When does a Dirac level dive? Critical couplings of the softened Coulomb field 1/(r + 0.04) in two dimensions

In the continuum in two dimensions (ħ = c = 1, unit mass), the radial Dirac equations are G′ + κG/r = (1 + E − V)F and F′ − κF/r = (1 − E + V)G. Here V = −ζf, with f = 1/(r + 0.04). For κ = −1/2, 1/2 and −3/2, bound the ζ at which the lowest level reaches the lower continuum, E = −1. Errors are relative to that ζ.

Bounds are rounded outwards (lower ones down, upper ones up). Errors come from the printed numbers.

At E = −1, eliminating F leaves the form ∫[(G′ + κG/r)²/(ζf) + (2 − ζf)G²] dr, which is positive until the level dives. Completing the square with any y(r) gives ζ ≥ inf L, where L = (2 + y′ − 2κy/r)/((1 + y²)f). Setting the form to zero for a trial G, with averages in G², gives ζ ≤ (1 + √(1 + PK))/P, with P = ⟨f⟩ and K = ⟨(G′/G + κ/r)²/f⟩. From a simple start, and with coefficients from convex optimization, each step adds the term that does best and can be rounded and proved in interval arithmetic, with near ties going to the shorter formula. A few of the others, picked by rank, are compared with it, using unrounded and uncertified optima. The tables give L at a few radii, the lower bound's error, and the time to round and prove it. Errors are measured from the middle of a validated node count's interval.

Take κ = −1/2.
1. With y = 0.8, L = (2 + 0.8/r)/(1.64f) ≥ 0.84, tightest at r ≈ 0.13.
2. Adding ln(1 + 10r) removes 90% of the error. That gain would be 96% as large with 1/(0.2 + r) and 40% with r/(0.0025 + r²). With y = 0.2 + 0.614 ln(1 + 10r), y′ + y/r = 0.2/r + 0.614(ln(1 + 10r)/r + 10/(1 + 10r)) and L ≥ 1.128, tightest at r ≈ 0.055 and 0.50.
3. Adding r/√(0.0025 + r²) removes 72% of the error. That gain would be 86% as large with r/(0.01 + r²) and 45% with r e^(−100r). With y = 0.06 + 0.586 ln(1 + 10r) + 0.141r/√(0.0025 + r²), y′ + y/r = 0.06/r + 0.586(ln(1 + 10r)/r + 10/(1 + 10r)) + 5.64(1 + 200r²)/(1 + 400r²)^(3/2) and L ≥ 1.1506, tightest at r ≈ 0.021, 0.090 and 0.35.
4. Adding r e^(−2r) removes 55% of the error. That gain would be 86% as large with √r and 20% with e^(−10r). With y = 0.056 + 0.667 ln(1 + 10r) + 0.138r/√(0.0025 + r²) − 0.544r e^(−2r), y′ + y/r = 0.056/r + 0.667(ln(1 + 10r)/r + 10/(1 + 10r)) + 5.52(1 + 200r²)/(1 + 400r²)^(3/2) + 1.088(r − 1)e^(−2r) and L ≥ 1.1553, tightest at r ≈ 0.12 and 0.73.
A node count gives 1.15918 < ζ < 1.15919.
step | L(0.01) | L(0.056) | L(0.17) | L(0.46) | L(1) | error | time
1 | 2.50 | 0.95 | 0.86 | 1.14 | 1.78 | 28% | 10 ms
2 | 1.567 | 1.128 | 1.146 | 1.129 | 1.159 | 2.7% | 50 ms
3 | 1.1923 | 1.1534 | 1.1528 | 1.1528 | 1.2027 | 0.74% | 0.1 s
4 | 1.1899 | 1.1606 | 1.1557 | 1.1554 | 1.1564 | 0.34% | 0.2 s
G = √r e^(−3.7r) has P ≈ 4.70350 and K = ⟨3.7²/f⟩ = 4.2476, so ζ ≤ 1.187 (2.4%).

Take κ = 1/2.
1. With y = −0.8, L = (2 + 0.8/r)/(1.64f) ≥ 0.84, tightest at r ≈ 0.13.
2. Adding 1/√r removes 86% of the error. That gain would be 90% as large with r/(0.05 + r). With y = 0.7 − 0.523/√r, y′ − y/r = −0.7/r + 0.7845/r^(3/2) and L ≥ 1.415, tightest at r ≈ 0.039 and 0.28.
3. Adding r e^(−5r) removes 68% of the error. That gain would be 91% as large with r/(0.04 + r²). With y = 1.05 − 0.564/√r − 2.53r e^(−5r), y′ − y/r = −1.05/r + 0.846/r^(3/2) + 12.65r e^(−5r) and L ≥ 1.476, tightest at r ≈ 0.035, 0.17 and 0.62.
A node count gives 1.50510 < ζ < 1.50511.
step | L(0.009) | L(0.046) | L(0.14) | L(0.4) | L(1) | error | time
1 | 2.72 | 1.02 | 0.85 | 1.07 | 1.78 | 44% | 10 ms
2 | 1.710 | 1.417 | 1.450 | 1.451 | 2.102 | 6.0% | 60 ms
3 | 1.706 | 1.481 | 1.481 | 1.497 | 1.604 | 1.9% | 0.1 s
G = r^(3/2) e^(−6.4r) has P ≈ 3.47302 and K = ⟨(2/r − 6.4)²/f⟩ = 11072/1875 ≈ 5.90507, so ζ ≤ 1.63 (8.3%). G = r² e^(−10r^(1/3)) has P ≈ 2.91195 and K = ⟨(2.5/r − 10/(3r^(2/3)))²/f⟩ = 97750/27027 ≈ 3.61675, so ζ ≤ 1.5096 (0.30%).

Take κ = −3/2.
1. With y = 0.9, L = (2 + 2.7/r)/(1.81f) ≥ 2.04, tightest at r ≈ 0.23.
2. Adding 1/(0.5 + r) removes 91% of the error. That gain would be 98% as large with ln(1 + 5r). With y = 1.9 − 0.78/(0.5 + r), y′ + 3y/r = 5.7/r − 1.56(3 + 4r)/(r(1 + 2r)²) and L ≥ 2.274, tightest at r ≈ 0.13 and 0.55.
3. Adding e^(−20r) removes 70% of the error. That gain would be 89% as large with r/√(0.25 + r²). With y = 1.87 − 0.771/(0.5 + r) − 0.236e^(−20r), y′ + 3y/r = 5.61/r − 1.542(3 + 4r)/(r(1 + 2r)²) + 0.236(20 − 3/r)e^(−20r) and L ≥ 2.2904, tightest at r ≈ 0.061, 0.15 and 0.47.
A node count gives 2.29730 < ζ < 2.29731.
step | L(0.04) | L(0.12) | L(0.26) | L(0.54) | L(1) | error | time
1 | 3.07 | 2.17 | 2.05 | 2.24 | 2.70 | 11% | 10 ms
2 | 2.573 | 2.275 | 2.285 | 2.275 | 2.323 | 1.0% | 60 ms
3 | 2.2985 | 2.2909 | 2.2924 | 2.2914 | 2.3486 | 0.30% | 0.1 s
G = r^(3/2) e^(−6.2r) has P ≈ 3.38287 and K = ⟨6.2²/f⟩ = 13.9376, so ζ ≤ 2.347 (2.2%). G = r^(5/2) e^(−13r^(1/3)) has P ≈ 3.39015 and K = ⟨(1/r − 13/(3r^(2/3)))²/f⟩ = 5356286/401625 ≈ 13.3365, so ζ ≤ 2.3002 (0.13%).

The local and trial bounds alone prove that κ = −1/2 dives before κ = 1/2, and prove that κ = 1/2 dives before κ = −3/2.